Anisotropic chiral Rabi model with a Kerr term: bounds on ⟨a†²a²⟩

A doublet (σz = ±1, σ₊ = σ₋† = |↑⟩⟨↓|) couples to untruncated oscillators a and b. In units of a's quantum,
H = a†a + b†b + 2.5σz + 0.5a†²a² + 0.4(aσ₊ + a†σ₋) + 1.5(b†σ₊ + bσ₋).
Enclose ⟨a†²a²⟩ in the lowest of the states that H connects to |0,0,↑⟩ (no quanta in a, none in b).

Bounds are rounded outwards (lower ones down, upper ones up), and pivots are rounded down. Widths come from the printed numbers.

bσ₋ annihilates |0,0,↑⟩, and a†σ₋ and b†σ₊ alternately generate |0,0,↑⟩, |1,0,↓⟩, |1,1,↑⟩, |2,1,↓⟩, |2,2,↑⟩, …. In this chain d(n) = ⟨n|H|n⟩ and β(n) = ⟨n−1|H|n⟩², counting sites from 0.
|j,j,↑⟩: d(2j) = j + j + 2.5 + 0.5j(j−1) = 0.5j² + 1.5j + 2.5, β(2j) = 2.25j.
|j+1,j,↓⟩: d(2j+1) = (j+1) + j − 2.5 + 0.5j(j+1) = 0.5j² + 2.5j − 1.5, β(2j+1) = 0.16(j+1).
Thus d = 2.5, −1.5, 4.5, 1.5, 7.5, 5.5, 11.5, 10.5, … and β = 0, 0.16, 2.25, 0.32, 4.5, 0.48, 6.75, 0.64, ….

The lowest state is a trial state for H + εa†²a², whose lowest level therefore obeys E(ε) ≤ E(0) + ε⟨a†²a²⟩. So E(0) is needed from above, and E(±ε) from below. The state ψ = (9, −100, 24, −5, 1) has Σψ² = 10683 and Σdψ² = 202.5 − 15000 + 2592 + 37.5 + 7.5 = −12160.5, and the links subtract 2(900√0.16 + 2400√2.25 + 120√0.32 + 5√4.5) ≥ 8076.9, so ⟨H⟩ ≤ (−12160.5 − 8076.9)/10683 ≤ −1.8943. Its own value of a†²a², (50 + 2)/10683 ≈ 0.00487, is no bound.

For ε = 0.05, d(2j) = 0.55j² + 1.45j + 2.5 and d(2j+1) = 0.55j² + 2.55j − 1.5. For any weight q > 0, a link can lower the energy by at most qψ(n)² + (β/q)ψ(n−1)², by a completed square. So H ≥ diag R, with R(n) = d(n) − q(n) − β(n+1)/q(n+1) and q(0) = 0. The weights q(2j) = 4j and q(2j+1) = 1.25(j+1) give
R(2j) = 0.55j² + 1.45j + 2.5 − 4j − 0.128 = 0.55j² − 2.55j + 2.372,
R(2j+1) = 0.55j² + 2.55j − 1.5 − 1.25(j+1) − 0.5625 = 0.55j² + 1.3j − 3.3125.
Beyond site 4, R(n) ≥ R(6) = −0.328 ≥ x = −1.8944, so there the pivots of H − x, eliminated inwards by p(n) = d(n) − x − β(n+1)/p(n+1), are at least q(n). From q(5) = 3.75, rounding down:
p(4): 9.4944 − 0.48/3.75 → 9.3664
p(3): 3.4944 − 4.5/9.3664 → 3.0139
p(2): 6.3944 − 0.32/3.0139 → 6.2882
p(1): 0.3944 − 2.25/6.2882 → 0.0365
p(0): 4.3944 − 0.16/0.0365 → 0.0108
All are positive, so E(0.05) ≥ −1.8944.

For ε = −0.05, d(2j) = 0.45j² + 1.55j + 2.5 and d(2j+1) = 0.45j² + 2.45j − 1.5. The same q gives R(2j) = 0.45j² − 2.45j + 2.372 and R(2j+1) = 0.45j² + 1.2j − 3.3125. Beyond site 4, R(n) ≥ R(6) = −0.928 ≥ x = −1.8948, and from q(5) = 3.75:
p(4): 9.2948 − 0.48/3.75 → 9.1668
p(3): 3.2948 − 4.5/9.1668 → 2.8038
p(2): 6.3948 − 0.32/2.8038 → 6.2806
p(1): 0.3948 − 2.25/6.2806 → 0.0365
p(0): 4.3948 − 0.16/0.0365 → 0.0112
So E(−0.05) ≥ −1.8948.

Hence ⟨a†²a²⟩ ≥ (−1.8944 + 1.8943)/0.05 = −0.002 (which is trivial) and ⟨a†²a²⟩ ≤ (−1.8943 + 1.8948)/0.05 = 0.01. With more digits in the energies, and ⟨a†²a²⟩ ≈ 0.00424 as the scale:
last site kept | ε | lower | upper | width/⟨a†²a²⟩
2 | ±0.1 | −0.07 | 0.07 | 33
2 | ±0.01 | −0.68 | 0.68 | 321
2 | ±0.001 | −6.8 | 6.8 | 3208
4 | ±0.1 | 0.00382 | 0.00473 | 0.21
4 | ±0.01 | 0.0028 | 0.0057 | 0.68
4 | ±0.001 | −0.010 | 0.018 | 6.6
7 | ±0.1 | 0.00394 | 0.00459 | 0.15
7 | ±0.01 | 0.004211 | 0.004276 | 0.015
7 | ±0.001 | 0.0042398 | 0.0042466 | 0.0016

The curvature −E″(0) ≈ 0.0063 adds about 0.0063|ε| to the width at small ε, while errors in the energies are divided by |ε|. From the row with last site 7 and ε = ±0.001, 0.0042398 ≤ ⟨a†²a²⟩ ≤ 0.0042466.